Ground-state bootstrap of three planar rotors with dipole-like coupling

The angles φⱼ have period 2π, and nⱼ = −i ∂/∂φⱼ has no cut-off. H = n₁² + n₂² + 0.5n₃² + V, with
  V = −0.75 cos(φ₁ + φ₂) − 0.75 cos(φ₁ + φ₃) − 0.25 cos(φ₁ − φ₃) − 0.25 cos(φ₁ − φ₂).
Bound the ground energy E₀ on both sides.

Bounds are rounded outwards (lower ones down, upper ones up). Gaps and growth factors come from the printed numbers.

The ground state is invariant under (φ₁, φ₂, φ₃) → (−φ₁, −φ₂, −φ₃) and (φ₁, φ₂, φ₃) → (φ₁ + π, φ₂ + π, φ₃ + π). For an angle θ, write i[H, θ] = 2κm with [θ, m] = i, and V′ = i[m, V]. The stationarity of m sin tθ is the recursion 2κt⟨m cos tθ m⟩ = ⟨V′ sin tθ⟩ − ½κt³⟨cos tθ⟩. For instance, at t = 1:
  θ = φ₁ + φ₂: κ = 2, m = 0.5n₁ + 0.5n₂, V′ = 0.75 sin(φ₁ + φ₂) + 0.375 sin(φ₁ + φ₃) + 0.125 sin(φ₁ − φ₃)
    ⟨m cos θ m⟩ = (6 − 16⟨cos(φ₁ + φ₂)⟩ + ⟨cos(φ₂ + φ₃)⟩ + 3⟨cos(φ₂ − φ₃)⟩ − 6⟨cos(2φ₁ + 2φ₂)⟩ − 3⟨cos(2φ₁ + φ₂ + φ₃)⟩ − ⟨cos(2φ₁ + φ₂ − φ₃)⟩)/64
  θ = φ₁ + φ₃: κ = 1.5, m = (2n₁ + n₃)/3, V′ = (6 sin(φ₁ + φ₂) + 9 sin(φ₁ + φ₃) + sin(φ₁ − φ₃) + 2 sin(φ₁ − φ₂))/12
    ⟨m cos θ m⟩ = (9 − ⟨cos 2φ₁⟩ − 18⟨cos(φ₁ + φ₃)⟩ + 2⟨cos(φ₂ + φ₃)⟩ + 6⟨cos(φ₂ − φ₃)⟩ + ⟨cos 2φ₃⟩ − 6⟨cos(2φ₁ + φ₂ + φ₃)⟩ − 9⟨cos(2φ₁ + 2φ₃)⟩ − 2⟨cos(2φ₁ − φ₂ + φ₃)⟩)/72

For a real periodic F, H is the local energy ε = (H exp F)/exp F plus a positive form in the operators ∂ⱼ − ∂ⱼF. Take
  F = 0.29 cos(φ₁ + φ₂) + 0.23 cos(φ₁ + φ₃) + 0.07 cos(φ₁ − φ₃) + 0.15 cos(φ₁ − φ₂)
  ∂₁F = −0.29 sin(φ₁ + φ₂) − 0.23 sin(φ₁ + φ₃) − 0.07 sin(φ₁ − φ₃) − 0.15 sin(φ₁ − φ₂)
  ∂₂F = −0.29 sin(φ₁ + φ₂) + 0.15 sin(φ₁ − φ₂)
  ∂₃F = −0.23 sin(φ₁ + φ₃) + 0.07 sin(φ₁ − φ₃)
  ε = −0.14995 + 0.00805 cos 2φ₁ − 0.17 cos(φ₁ + φ₂) − 0.405 cos(φ₁ + φ₃) − 0.145 cos(φ₁ − φ₃) + 0.05 cos(φ₁ − φ₂) − 0.0548 cos(φ₂ + φ₃) − 0.0772 cos(φ₂ − φ₃) − 0.00805 cos 2φ₃ + 0.0841 cos(2φ₁ + 2φ₂) + 0.0667 cos(2φ₁ + φ₂ + φ₃) + 0.0203 cos(2φ₁ + φ₂ − φ₃) + 0.039675 cos(2φ₁ + 2φ₃) + 0.003675 cos(2φ₁ − 2φ₃) + 0.0345 cos(2φ₁ − φ₂ + φ₃) + 0.0105 cos(2φ₁ − φ₂ − φ₃) + 0.0225 cos(2φ₁ − 2φ₂)
A sum of squares proves ε ≥ −0.79, so E₀ ≥ −0.79. With more harmonics,
  F = 0.29 cos(φ₁ + φ₂) + 0.3 cos(φ₁ + φ₃) + 0.13 cos(φ₁ − φ₃) + 0.1 cos(φ₁ − φ₂) + 0.1 cos(φ₂ − φ₃) − 0.01 cos(2φ₁ + 2φ₂)
  ε = −0.182175 + 0.0195 cos 2φ₁ − 0.1734 cos(φ₁ + φ₂) − 0.329 cos(φ₁ + φ₃) − 0.065 cos(φ₁ − φ₃) − 0.0565 cos(φ₁ − φ₂) − 0.0677 cos(φ₂ + φ₃) + 0.05 cos(φ₂ − φ₃) − 0.0195 cos 2φ₃ + 0.0041 cos(2φ₁ + 2φ₂) + 0.089 cos(2φ₁ + φ₂ + φ₃) + 0.0377 cos(2φ₁ + φ₂ − φ₃) + 0.0675 cos(2φ₁ + 2φ₃) + 0.012675 cos(2φ₁ − 2φ₃) + 0.03 cos(2φ₁ − φ₂ + φ₃) + 0.013 cos(2φ₁ − φ₂ − φ₃) + 0.01 cos(2φ₁ − 2φ₂) + 0.0026 cos(φ₁ + 2φ₂ + φ₃) + 0.035 cos(φ₁ + 2φ₂ − φ₃) + 0.0065 cos(φ₁ + φ₂ − 2φ₃) + 0.015 cos(φ₁ − φ₂ + 2φ₃) + 0.01 cos(φ₁ − 2φ₂ + φ₃) + 0.0075 cos(2φ₂ − 2φ₃) − 0.0116 cos(3φ₁ + 3φ₂) − 0.006 cos(3φ₁ + 2φ₂ + φ₃) − 0.0026 cos(3φ₁ + 2φ₂ − φ₃) − 0.002 cos(2φ₁ + 3φ₂ − φ₃) + 0.0004 cos(4φ₁ + 4φ₂)
Now ε ≥ −0.65, so E₀ ≥ −0.65.

At level L, an operator O combines products of up to L of V's exponentials, and of up to L − 1 with one nⱼ. Every state has ⟨O†O⟩ ≥ 0, and the ground state is stationary and has ⟨O†[H, O]⟩ ≥ 0 too. The least and greatest ⟨H⟩ that they allow bound E₀, by exactly checked semidefinite duals. The gap is from the lower bound to the best trial energy, relative to the energy gained from V, −E₀ ≈ 0.365.

L | operators | lower, from ⟨O†O⟩ alone | lower | upper | gap | seconds
1 | 12 | −0.611 | −0.467 | none | 0.28 | 0.1
2 | 62 | −0.383 | −0.3682 | 0.848 | 0.0085 | 6

Trial states give E₀ ≤ −0.193 (a product state) and E₀ ≤ −0.3651 (all |nⱼ| ≤ 9). With constraints left out at level 2:

restriction | lower | distance from the best trial energy grows by
only multiples of one term's angle | −0.380 | ×4.8
no product of two exponentials | −0.394 | ×9.3
no new operator uses φ₁ + φ₂ | −0.396 | ×10
no new operator uses φ₁ − φ₃ | −0.3747 | ×3.1
no new operator uses φ₁ − φ₂ | −0.3743 | ×3.0

The constraints bound other means too. The last two columns are uncertified.

mean of | certified at level 2, with ⟨H⟩ ≤ the trial energy | an optimum of ⟨O†O⟩ ≥ 0 at level 1 | product state
cos(φ₁ − φ₂) | [0.170, 0.223] | 0.39 | 0.32
cos(φ₁ + φ₂) | [0.354, 0.413] | 0.50 | 0.32
cos(φ₁ − φ₃) | [0.209, 0.269] | 0.40 | 0.43
cos(φ₁ + φ₃) | [0.431, 0.490] | 0.55 | 0.43
n₁² | [0.178, 0.217] | 0.17 | 0.27
n₁n₂ | [0.041, 0.062] | 0.030 | 0 within 10⁻⁴
n₃² | [0.135, 0.180] | 0.16 | 0.30